8 + 2 + 4 unequal charges on the sphere S² with the Riesz repulsion 1/r²

14 classical particles lie on the unit sphere in ℝ³: 8 of kind A with charge q = 1, 2 of kind B with charge q = 3 and 4 of kind C with charge q = 4. A pair at chord distance r has the energy qq′ times 1/r². Enclose the lowest total energy E₀.

Bounds are rounded outwards (lower ones down, upper ones up). Unless stated otherwise, gaps come from the printed bounds.

With t = x·y = 1 − r²/2, two unit charges have f(t) = 1/(2 − 2t). The zonal polynomials of S² are P₁ = t, P₂ = (3t² − 1)/2, P₃ = (5t³ − 3t)/2, P₄ = (35t⁴ − 30t² + 3)/8, … By the addition theorem, Σ_ij z_i z_j P_k(t_ij) ≥ 0 for any weights z.

First take z = q. Then any h = Σ c_k P_k ≤ f with c₁, c₂, … ≥ 0 gives E₀ ≥ [900c₀ − 90h(1)]/2, as Σq = 30 and Σq² = 90. That is the Delsarte–Yudin problem for M = 10 equal particles. If their low multipoles vanished, a particle's partners would have Σ t^j = M⟨t^j⟩ − 1, with the uniform average ⟨t^j⟩, that is −1, 2.3333, −1, 1, −1, … The best h of degree m touches f at the nodes t of their Gauss or Radau rule, with weights w, and proves 45 Σ w f. The table uses the unrounded t and w.
m | t (w) | f(t) | lower bound
1 | −1/9 (9) | 0.4500 | 182.2
2 | −1 (2.14), 1/6 (6.86) | 0.2500, 0.6000 | 209.2
3 | −2/3 (4), 1/3 (5) | 0.3000, 0.7500 | 222.7
4 | −1 (0.56), −0.558 (3.79), 0.358 (4.66) | 0.2500, 0.3209, 0.7791 | 224.2

A single h touches f at the same t for all pairs, whatever their charges. Instead give pairs of the kinds a and b their own h_ab = c_ab + Σ G_k[a, b] P_k ≤ f. If the matrices G_k are positive semidefinite, each multipole term T_k = ½ Σ_ij q_i q_j G_k[a_i, a_j] P_k(t_ij) is nonnegative, and E is a constant plus Σ_pairs qq′(f − h_ab) + Σ T_k. A certificate of degree 3, checked in interval arithmetic, is
h_AA = 0.749 + 1.071 P₁ + 0.793 P₂ + 0.482 P₃
h_AB = 0.7353 + 0.904 P₁ + 0.585 P₂ + 0.266 P₃
h_AC = 0.7216 + 0.843 P₁ + 0.512 P₂ + 0.21 P₃
h_BB = 0.6986 + 0.764 P₁ + 0.433 P₂ + 0.148 P₃
h_BC = 0.681 + 0.712 P₁ + 0.379 P₂ + 0.116 P₃
h_CC = 0.663 + 0.664 P₁ + 0.332 P₂ + 0.092 P₃
The G_k pass an exact positivity test, with determinants 2.6×10⁻⁷, 3.0×10⁻⁷, 2.9×10⁻⁷. The constant is qq′c_ab for each pair, less ½q² Σ_k G_k[a, a] for each particle:
E₀ ≥ 28 × 0.749 + 48 × 0.7353 + 128 × 0.7216 + 9 × 0.6986 + 96 × 0.681 + 96 × 0.663 − 4 × 2.346 − 9 × 1.345 − 32 × 1.088 = 227.6376.

Semidefinite programs give the best certificates. The middle columns are the dual optimum's nearest shell with at least 0.05 partners, as t (partners), and are uncertified.
degree | A around A | A around B | A around C | B around B | B around C | C around C | lower bound | seconds
1 | 0.028 (7) | −0.041 (8) | −0.075 (8) | −0.115 (1) | −0.152 (2) | −0.19 (3) | 182.9 | 0.1
2 | 0.364 (5.94) | 0.267 (6.77) | 0.218 (5.31) | −1 (0.96) | 0.099 (1.72) | 0.04 (2.46) | 211.3 | 0.1
3 | 0.594 (3.65) | 0.467 (3.74) | 0.403 (4.53) | 0.312 (1) | 0.234 (1.11) | 0.149 (1.85) | 227.78 | 0.2
4 | 0.683 (2.88) | 0.531 (3.06) | 0.453 (3.97) | 0.339 (0.8) | 0.242 (1.17) | 0.136 (1.86) | 232.21 | 0.3
6 | 0.712 (1.32) | 0.546 (3.77) | 0.495 (4.43) | −0.516 (1) | 0.238 (1.27) | 0.165 (0.99) | 233.97 | 0.4
10 | 0.7 (1.29) | 0.556 (3.25) | 0.498 (4.62) | 0.361 (0.72) | 0.283 (0.86) | 0.2 (0.84) | 234.332 | 0.8
18 | 0.7 (1.27) | 0.556 (3.39) | 0.498 (4.56) | 0.362 (0.34) | 0.283 (1) | 0.199 (0.76) | 234.333 | 1.8

The best of 800 numerical descents (point group Cs) has its nearest pairs in these ranges (up to four in a row).
pairs | t (partners) | energy of all such pairs
A around A | 0.76 to 0.72 (1.25), 0.21 (0.5), 0.07 (0.5), −0.03 to −0.05 (0.75) | 18.6218
A around B | 0.63 to 0.57 (2.5), 0.5 (1), −0.02 (0.5), −0.12 (1) | 34.3304
A around C | 0.57 to 0.48 (3.75), 0.39 (0.5), −0.09 (0.25), −0.17 to −0.23 (1) | 87.2480
B around B | 0.37 (1) | 7.1332
B around C | 0.35 (0.25), 0.18 (0.5), −0.38 (0.5), −0.74 (0.25) | 42.5446
C around C | 0.24 (0.5), 0.12 (1), −0.45 to −0.47 (1.5) | 45.1481
So 234.333 ≤ E₀ ≤ 235.027. Relative to the upper bound, the gap is 4.6% with a single h of degree 4, and with matrices 22% at degree 1, 10% at 2, 3.1% at 3, 1.2% at 4, 0.45% at 6, 0.30% at 10 and 0.30% at 18.

From unrounded values, the last gap comes from f − h on AC pairs (16%), T₅ (12%), T₆ (11%), f − h on BC pairs (10%) and other terms, each no larger (51% in all). In the degree-18 certificate, the top eigenvectors of G₁, G₂, …, times the charges, weight a C 2.9, 2.27, 1.56, 0.79, −0.03, −0.92, −1.87 times as much as an A, against the charge ratio 4.